A local energy with a node for a quadratic-plus-sextic potential on the line

(a) A particle on the line has H = −d²/dx² + V with V = 4x⁶ + 4x² (ħ²/2m = 1). E₀ < E₁ < … are its levels among even states. Bound the excited level E₁.
(b) E₀ < E₁ < … are its levels among odd states. The rest is as in (a).

Bounds are rounded outwards (lower ones down, upper ones up). Gaps and percentages come from the rounded numbers as printed.

(a) By symmetry all formulas are written for x > 0.

Let ξ = P exp(−∫W dx) have one node in x > 0. States that vanish at ξ's node form a subspace of codimension one, on which Barta's argument works on each side, so E₁ ≥ inf U with U = Hξ/ξ = V + W′ − W² + (2WP′ − P″)/P. W is chosen to cancel the pole, and primes mean d/dx.

Take P = x² − 1/6 and W = 3x. Then
  2WP′ − P″ = 12x² − 2 = 12(x² − 1/6)
  V + W′ − W² = 4x⁶ − 5x² + 3
  U = 4x⁶ − 5x² + 15
  U − 51/4 = 4x⁶ − 5x² + 9/4 = 4x²(x² − 1/2)² + 4(x² − 3/4)² ≥ 0
so E₁ ≥ 51/4 = 12.75.

Upper bound. The eigenvalues of H on any two-dimensional subspace, its Ritz values, lie above E₀ and E₁ in turn. Take φ = e^(−2x²) and the orthogonal χ = (x² − 1/8)φ. Matrix elements are taken as (g, Hh) = ∫(g′h′ + Vgh). Averaging over the normalized φ², ⟨xⁿ⁺²⟩/⟨xⁿ⟩ = (n + 1)/8, so ⟨x²⟩ = 1/8, ⟨x⁴⟩ = 3/64, ⟨x⁶⟩ = 15/512, ⟨x⁸⟩ = 105/4096 and ⟨x¹⁰⟩ = 945/32768. Then
  (φ, Hφ) = ⟨4x⁶ + 20x²⟩ = 15/128 + 5/2 = 335/128
  (φ, Hχ) = ⟨4x⁸ − x⁶/2 + 20x⁴ − 21x²/2⟩ = 105/1024 − 15/1024 + 15/16 − 21/16 = −147/512
  (χ, Hχ) = ⟨4x¹⁰ − x⁸ + 321x⁶/16 − 21x⁴ + 101x²/16⟩ = 945/8192 − 105/4096 + 4815/8192 − 63/64 + 101/128 = 1975/4096
  ‖χ‖² = ⟨x⁴ − x²/4 + 1/64⟩ = 3/64 − 1/32 + 1/64 = 1/32
The Ritz values solve (E − 335/128)(E − 1975/128) = 21609/8192, so E₀ ≤ 1155/128 − √((205/32)² + 21609/8192) < 2.42 and E₁ ≤ 1155/128 + √((205/32)² + 21609/8192) < 15.64.

So 12.75 ≤ E₁ ≤ 15.64, a gap of 22% of the spacing E₁ − E₀ (12.9). Numerically (uncertified) E₁ ≈ 15.325. On the same scale the lower bound misses it by 20%, and the upper by 2.4%.

(b) Writing ψ = xf(|x|) makes f a radial function in 3 dimensions, with ∇²f = f″ + 2f′/x and weight x². Below, x stands for |x|.

States that vanish at ξ's node form a subspace of codimension one, on which Barta's argument works on each side, so E₁ ≥ inf U with U = Hξ/ξ = V + div W − W² + (2WP′ − ∇²P)/P and div W = W′ + 2W/x.

Take P = x² − 2/5 and W = 15x/4. Then
  2WP′ − ∇²P = 15x² − 6 = 15(x² − 2/5)
  V + div W − W² = 4x⁶ − 161x²/16 + 45/4
  U = 4x⁶ − 161x²/16 + 105/4
  U − 20 = 4x⁶ − 161x²/16 + 25/4 = 4x²(x² − 1)² + 8(x² − 225/256)² + 575/8192 ≥ 0
so E₁ ≥ 20.

Upper bound. Take φ = e^(−9x²/4) and the orthogonal χ = (x² − 1/3)φ. Averaging over the normalized φ², ⟨xⁿ⁺²⟩/⟨xⁿ⟩ = (n + 3)/9, so ⟨x²⟩ = 1/3, ⟨x⁴⟩ = 5/27, ⟨x⁶⟩ = 35/243, ⟨x⁸⟩ = 35/243 and ⟨x¹⁰⟩ = 385/2187. Then
  (φ, Hφ) = ⟨4x⁶ + 97x²/4⟩ = 140/243 + 97/12 = 8417/972
  (φ, Hχ) = ⟨4x⁸ − 4x⁶/3 + 97x⁴/4 − 205x²/12⟩ = 140/243 − 140/729 + 485/108 − 205/36 = −1195/1458
  (χ, Hχ) = ⟨4x¹⁰ − 8x⁸/3 + 889x⁶/36 − 205x⁴/6 + 457x²/36⟩ = 1540/2187 − 280/729 + 31115/8748 − 1025/162 + 457/108 = 2597/1458
  ‖χ‖² = ⟨x⁴ − 2x²/3 + 1/9⟩ = 5/27 − 2/9 + 1/9 = 2/27
The Ritz values solve (E − 8417/972)(E − 2597/108) = 1428025/157464, so E₀ ≤ 15895/972 − √((3739/486)² + 1428025/157464) < 8.10 and E₁ ≤ 15895/972 + √((3739/486)² + 1428025/157464) < 24.62.

So 20.00 ≤ E₁ ≤ 24.62, a gap of 29% of the spacing E₁ − E₀ (16.0). Numerically (uncertified) E₁ ≈ 24.078. On the same scale the lower bound misses it by 25%, and the upper by 3.4%.